Two qubits with YY coupling, and one mode with rotating-wave coupling

With Pauli matrices X, Y, Z and an untruncated oscillator a, in units of a's quantum,
H = 0.5(Z₁ + Z₂) + 0.25Y₁Y₂ + a†a + [(0.6X₂ − 0.6iY₂)a† + h.c.].
Bound the ground energy E from below, by sums of squares and by constraints on the ground state's moments.

Bounds are rounded outwards (lower ones down, upper ones up). Gaps and percentages come from the printed numbers.

H is real and commutes with Z₁Z₂(−1)^(a†a). A Ritz state with up to 4 quanta gives E ≤ −1.23864131, which is S ≈ 0.208 below the uncoupled level at −1.031. Dropping the square A†A with A = 0.6X₂ − 0.6iY₂ + a leaves −0.72 + 0.5Z₁ − 0.22Z₂ + 0.25Y₁Y₂, so E ≥ −1.4822, a gap of 1.2 S.

Any other squares A†A may be dropped too, if what remains acts on the qubits alone. Letting A combine a, a† and qubit operators of the same symmetry gives −1.3313, closing 62% of that gap. Further terms in A, the best pair first, with the runners-up in brackets:
Z₂a and Z₂a†: −1.238679, 99.98% closed (in their place, the pair with Z₁Z₂a would reach about −1.239763 and that with X₁X₂a −1.313305).

Pruned and rounded, such a certificate is H = R + Σ Qᵢⱼvᵢ†vⱼ, with Q positive semidefinite and given by its lower triangle:
v = (X₂, iY₂, iY₁Z₂, Z₁X₂, a, a†, Z₂a, Z₂a†),
Q = [0.247; −0.128, 0.393; 0.05, 0.023, 0.019; 0.029, 0.068, 0.018, 0.026; 0.368, −0.504, 0.028, −0.036, 0.852; 0.047, 0.096, 0.028, 0.036, −0.045, 0.054; 0.039, 0.093, 0.025, 0.034, −0.049, 0.049, 0.047; 0.039, 0.092, 0.025, 0.034, −0.049, 0.049, 0.045, 0.047].
Expanding reproduces H's terms with oscillators, here up to adjoints:
X₂a: 0.368 + 0.047 + 0.093 + 0.092 = 0.6
iY₂a: −0.039 + 0.039 + 0.504 + 0.096 = 0.6
a†a: 0.852 + 0.054 + 0.047 + 0.047 = 1
iY₁a: −0.025 + 0.025 = 0
iY₁Z₂a: −0.028 + 0.028 = 0
Z₁X₂a: −0.036 + 0.036 = 0
iZ₁Y₂a: −0.034 + 0.034 = 0
a²: −0.045 + 0.045 = 0
Z₂a²: −0.049 + 0.049 = 0
Z₂a†a: −2·0.049 + 2·0.049 = 0
What remains is R = −0.786 + 0.442Z₁ + 0.146Z₂ + 0.15Y₁Y₂ + 0.136Z₁Z₂, whose lowest eigenvalue gives E ≥ −1.257. This short version closes 92% of the first gap.

Allowing every A that is linear in the oscillator is the same as minimizing ⟨H⟩ over moments of degree 2 with all ⟨A†A⟩ ≥ 0, and gives −1.23864132. An eigenstate also has ⟨[H, O]⟩ = 0.
A ground state has ⟨O†[H, O]⟩ ≥ 0 as well, since O cannot lower its energy. One case limits the fourth moment:
O = a²: ⟨1.2X₂a†²a − 1.2iY₂a†²a + 2a†²a²⟩ ≤ 0.

With O running over the products whose commutator fits the degree, and ⟨Oᵢ†[H, Oⱼ]⟩ a positive matrix, these constraints leave the bound at −1.23864132, a gap of 4.8e-8 S, both at degree 2 (27 moments, 60 ms) and at degree 4 (65 moments, 0.2 s). The solver's residuals are bounded with the ground state's ‖aᵏψ‖ ≤ 1.2ᵏ, which follows from taking those powers for O. Maximizing ⟨H⟩ under all the constraints gives E ≤ −1.2386412 with no trial state.

With ⟨H⟩ held below the Ritz bound, the squares and commutators of degree 4, with the limits on fourth moments, enclose these moments of the equal mixture of ground states:
moment | optimum with squares of degree 2 (uncertified) | proved
⟨Z₁⟩ | −0.946 | [−0.9460, −0.9458]
⟨Z₂⟩ | −0.006 | [−0.0065, −0.0064]
⟨Y₁Y₂⟩ | −0.302 | [−0.3017, −0.3016]
⟨X₂a⟩ | −0.475 | [−0.4751, −0.4750]
⟨iY₂a⟩ | −0.506 | [−0.5062, −0.5061]
⟨a²⟩ | −0.019 | [−0.0187, −0.0186]
⟨a†a⟩ | 0.490 | [0.4903, 0.4904]